Temple's bound for H₅⁴⁺ as a piece of the face-centred cubic lattice

Nuclei 1–5, each of charge 1, are fixed at (0,2,0), (1,0,1), (1,1,0), (2,1,1) and (3,2,1), in units of 4/√2. An electron in ℝ³, at distances r₁, …, r₅ from them, has H = −½Δ − 1/r₁ − … − 1/r₅ in atomic units. We enclose its ground energy E from a trial function's mean ⟨H⟩ and variance σ².

Bounds are rounded outwards (lower ones down, upper ones up), and gaps come from the printed numbers. Each basis's ⟨H⟩ and Eckart's numerator are rounded up, and ρ and Eckart's denominator down.

The point group is C₁, and no two sites are equivalent. The distances, which the sums use unrounded, are
site | to 1 | to 2 | to 3 | to 4 | to 5 | others' charge/distance, summed | ⟨H⟩ in its 1s orbital
1 | 0 | 6.93 | 4 | 6.93 | 8.94 | 0.650 | −1.15
2 | 6.93 | 0 | 4 | 4 | 8 | 0.769 | −1.27
3 | 4 | 4 | 0 | 4 | 6.93 | 0.894 | −1.39
4 | 6.93 | 4 | 4 | 0 | 4 | 0.894 | −1.39
5 | 8.94 | 8 | 6.93 | 4 | 0 | 0.631 | −1.13

If ρ is at most the next level, then ⟨(H−E)(H−ρ)⟩ ≥ 0, so E ≥ ⟨H⟩ − σ²/(ρ − ⟨H⟩) once ⟨H⟩ < ρ. Birman–Schwinger with N Sturmian shells on each of the 5 sites and a bounded tail certifies these floors under the first three levels:
N | lowest | second | third | time
2 | −2.73 | −2.73 | −2.73 | 30 ms
4 | −1.70 | −1.66 | −1.65 | 70 ms
6 | −1.53 | −1.44 | −1.38 | 0.3 s
8 | −1.49 | −1.38 | −1.31 | 3.7 s
9 | −1.478 | −1.369 | −1.287 | 8.1 s
So take ρ = −1.37.

As a first trial function u, add up
e^(−0.6r₁²);
4e^(−0.6r₂²);
2e^(−0.08r₃²) + 10e^(−0.6r₃²);
2e^(−0.08r₄²) + 10e^(−0.6r₄²);
e^(−0.6r₅²).
With T = −½Δ and V = T − H, normalized u has ⟨T⟩ = 0.3456, ⟨V⟩ = 1.7448, ‖Tu‖² = 0.419, 2⟨Tu,Vu⟩ = 1.797 and ⟨V²⟩ = 3.631. So ⟨H⟩ is in [−1.3993, −1.3992] and σ² = ‖Hu‖² − ⟨H⟩² ≈ 0.419 − 1.797 + 3.631 − 1.958, from unrounded integrals, is at most 0.297, which gives E ≥ −1.3993 − 0.297/0.0292 ≥ −11.6.

Now give each site Gaussians with exponents 0.015×2.5ʲ, j = 0–31 for s, 1–10 for p, 1–6 for d and 2–4 for f; the interval integrals take 14 s. Temple uses the Ritz vector, and Lehmann's bound is Temple's maximized over the basis, which grows in j or in angular momentum, whichever gives the smaller σ². The split is the percentage of σ² within 0.15 of a site, from 0.15 to 1.5, and beyond 1.5 (uncertified).
basis | size | ⟨H⟩ | σ² ≤ | split | Temple | Lehmann | its gap/(−E)
s, j≤3 | 20 | −1.384 | 0.217 | 36/52/12 | −16.89 | −16.41 | 1027%
sp, j≤3 | 65 | −1.404 | 0.192 | 39/53/8 | −7.06 | −6.63 | 357%
sp, j≤6 | 125 | −1.459 | 0.182 | 86/13/1 | −3.51 | −3.10 | 112%
sp, j≤10 | 205 | −1.461 | 0.0403 | 95/2/3 | −1.91 | −1.86 | 27%
sp, j≤15 | 230 | −1.4614 | 0.00563 | 72/8/20 | −1.523 | −1.521 | 4.1%
sp, j≤20 | 255 | −1.4614 | 0.00210 | 24/21/55 | −1.485 | −1.482 | 1.4%
spd, j≤20 | 405 | −1.46236 | 0.000554 | 75/6/19 | −1.4684 | −1.4681 | 0.39%
spd, j≤25 | 430 | −1.46236 | 0.000184 | 24/19/57 | −1.4644 | −1.4642 | 0.13%
spdf, j≤25 | 535 | −1.462405 | 6.60×10⁻⁵ | 64/13/23 | −1.46312 | −1.46305 | 0.044%
spdf, j≤31 | 565 | −1.462405 | 2.71×10⁻⁵ | 12/31/57 | −1.46270 | −1.46263 | 0.015%
In the last row Temple's bound is 2.71×10⁻⁵/0.0924 ≈ 0.00029 under ⟨H⟩, and beats the Sturmian floor −1.478.

Raising the top exponent from 143 to 13970 divides σ² by 7.2 and lifts Temple's bound by 0.39, while the unrounded ⟨H⟩ moves by 1×10⁻⁵. A missing cusp costs variance in proportion to (charge × ψ)² at the site. The best ψ has |ψ| = 0.035 at {1}, |ψ| = 0.15 at {2}, |ψ| = 0.35 at {3}, |ψ| = 0.34 at {4} and |ψ| = 0.028 at {5}, which, counting every site, predicts shares of <1%, 9%, 47%, 44% and <1%; within 0.15 of the sites, the row sp, j≤10 has <1%, 9%, 47%, 44% and <1%.

Leaving out some of the 565 functions moves the two unrounded bounds as follows:
left out | ⟨H⟩ rises by | Lehmann falls by
j>10 | 1.0×10⁻⁵ | 0.37
exponents up to 0.0375 | 4.0×10⁻⁷ | 1.2×10⁻⁵
p | 0.0025 | 0.040
d | 0.00066 | 0.011
f | 4.2×10⁻⁵ | 0.0011
those on {1} | 0.00038 | 0.0019
those on {2} | 0.0056 | 0.022
those on {3} | 0.027 | 0.036
those on {4} | 0.024 | 0.030
those on {5} | 0.00024 | 0.0014

The second level's floor from N = 4, −1.66, is under E itself and can't serve as ρ. With ρ = −1.44 from N = 6, Temple's last gap would be 0.0012 in place of 0.00029. Lehmann's method with two levels under ρ = −1.29 gives E ≥ −1.46253. Its floor for the second level, with the second Ritz value, puts that level in [−1.34584, −1.34553], which is [0.11656, 0.11700] above E. By Eckart's inequality, at most (⟨H⟩ − E)/(ρ − E) ≤ 0.00013/0.0925 ≤ 0.0015 of the last Ritz vector's squared norm lies outside the true state. Altogether −1.46253 ≤ E ≤ −1.462405.